Bounds on ground-state correlations in the spinless t–V model on the pyrochlore lattice at n = 1/2

Spinless fermions move on an infinite three-dimensional lattice with sites A, B, C and D in each cell. Each cell's bonds, with the far end's cell offset in brackets, are A–B, A–C, A–D, B–C, B–D, C–D, B–A(1,0,0), C–A(0,1,0), D–A(0,0,1), B–D(1,0,−1), B–C(1,−1,0), C–D(0,1,−1). Each site has six bonds.

  H = Σ_bonds [−t T_ij + V q_i q_j],

with T_ij = c†_i c_j + h.c. and q_i = n_i − ½. Here t = 1 and V = 3. There are n = 1/2 fermions per site, or 2 per cell, and e is the ground-state energy per site. What can be proved about ⟨q(A000) q(B000)⟩ and ⟨T(A000,B000)⟩ and about other local means, in any ground state averaged over the translations and point symmetries of H? Sites are named by position, so B100 is site B of cell (1,0,0).

Bounds and proved ranges are rounded outwards (lower ends down, upper ends up), and a tiny safety margin can shift even round values. Percentages and ratios come from the printed numbers.

The state's expectation values (moments) have the given density, and obey four more kinds of constraint. Minimizing and maximizing a mean over all symmetric moments that do so is a semidefinite program, whose dual certifies the range.

Positivity: ⟨O†O⟩ ≥ 0 for every O on one bond, and for all linear combinations of the following. Operators are taken from windows: those of radius 0 to 2, counted in bonds, around the sites A001 B001 C001 D001 D010 A011 hold 6, 22 and 66 sites. The largest supplies c_i. That of radius 1 supplies n_i; c†_i c_j; c_i c_j; q_i c_j. Here a pair i, j is a bond. Adjoints are included. Positivity is also imposed for all O on the sites A011 B011 C011 D011 C101 D110 A111. These involve 620 moments and give e ≥ −1.466.

Energy: a ground state lies below every trial state. Uncorrelated sites, filled at random, have energy 0. A Hartree–Fock state in a doubled cell (densities that differ by up to 0.37 on equivalent sites) gives e ≤ −1.249. Separate rods holding 37/48 of the bonds, in matrix-product states of bond dimension 50, give e ≤ −1.167. So the moments' energy is held below −1.249.

Stationarity: ⟨[H, O]⟩ = 0 for every number-conserving O. A search among O of low degree gave five independent equations with no new moments, raising the bound to −1.464.

Stability: the state is a ground state of H − μN for some chemical potential μ, so ⟨O†[H − μN, O]⟩ ≥ 0. This is imposed for linear combinations of one-site operators from the window of radius 1. Since μ is unknown, they have to conserve N. For Hermitian O it is the sum rule ⟨[O, [H, O]]⟩ ≥ 0:
  O = q(A000) gives 6⟨T(A000,B000)⟩ ≥ 0.

The table has the proved ranges as constraints are added, and then as some are weakened again.
constraints | ⟨q(A000) q(B000)⟩ | ⟨T(A000,B000)⟩ | seconds
single bonds and energy | −0.2500 to 0.0168 | −0.334 to 1.000 | <0.1
positivity and energy | −0.0789 to −0.0276 | 0.179 to 0.334 | 8
+ stationarity | −0.0718 to −0.0276 | 0.201 to 0.334 | 9
+ stability | −0.0718 to −0.0276 | 0.201 to 0.334 | 8
no energy ceiling | −0.0834 to 0.2500 | −0.001 to 0.334 | 5
no energy ceiling and no stability | −0.0834 to 0.2500 | −0.334 to 0.334 | 7
For ⟨q(A000) q(B000)⟩, stationarity narrows the range by 14%. With no ceiling it is 7.5 times as wide. For ⟨T(A000,B000)⟩, stationarity narrows the range by 14%. With no ceiling it is 2.5 times as wide, and there stability cuts 50% of the range.

With all constraints, the proved ranges are these, beside uncertified values.
mean | bonds apart | proved range | best trial state
⟨T(A000,B000)⟩ | 1 | 0.201 to 0.334 | 0.319
⟨T(B000,A001)⟩ | 2 | −0.178 to 0.098 | −0.101
⟨T(A000,A001)⟩ | 2 | −0.252 to 0.183 | −0.080
⟨q(A000) q(B000)⟩ | 1 | −0.0718 to −0.0276 | −0.0324
⟨q(A000) q(A001)⟩ | 2 | −0.106 to 0.181 | 0.011
⟨q(B000) q(A001)⟩ | 2 | −0.067 to 0.076 | −0.006

The energy itself is known to 17% of the 1.249 gained over the uncorrelated sites: −1.464 ≤ e ≤ −1.249.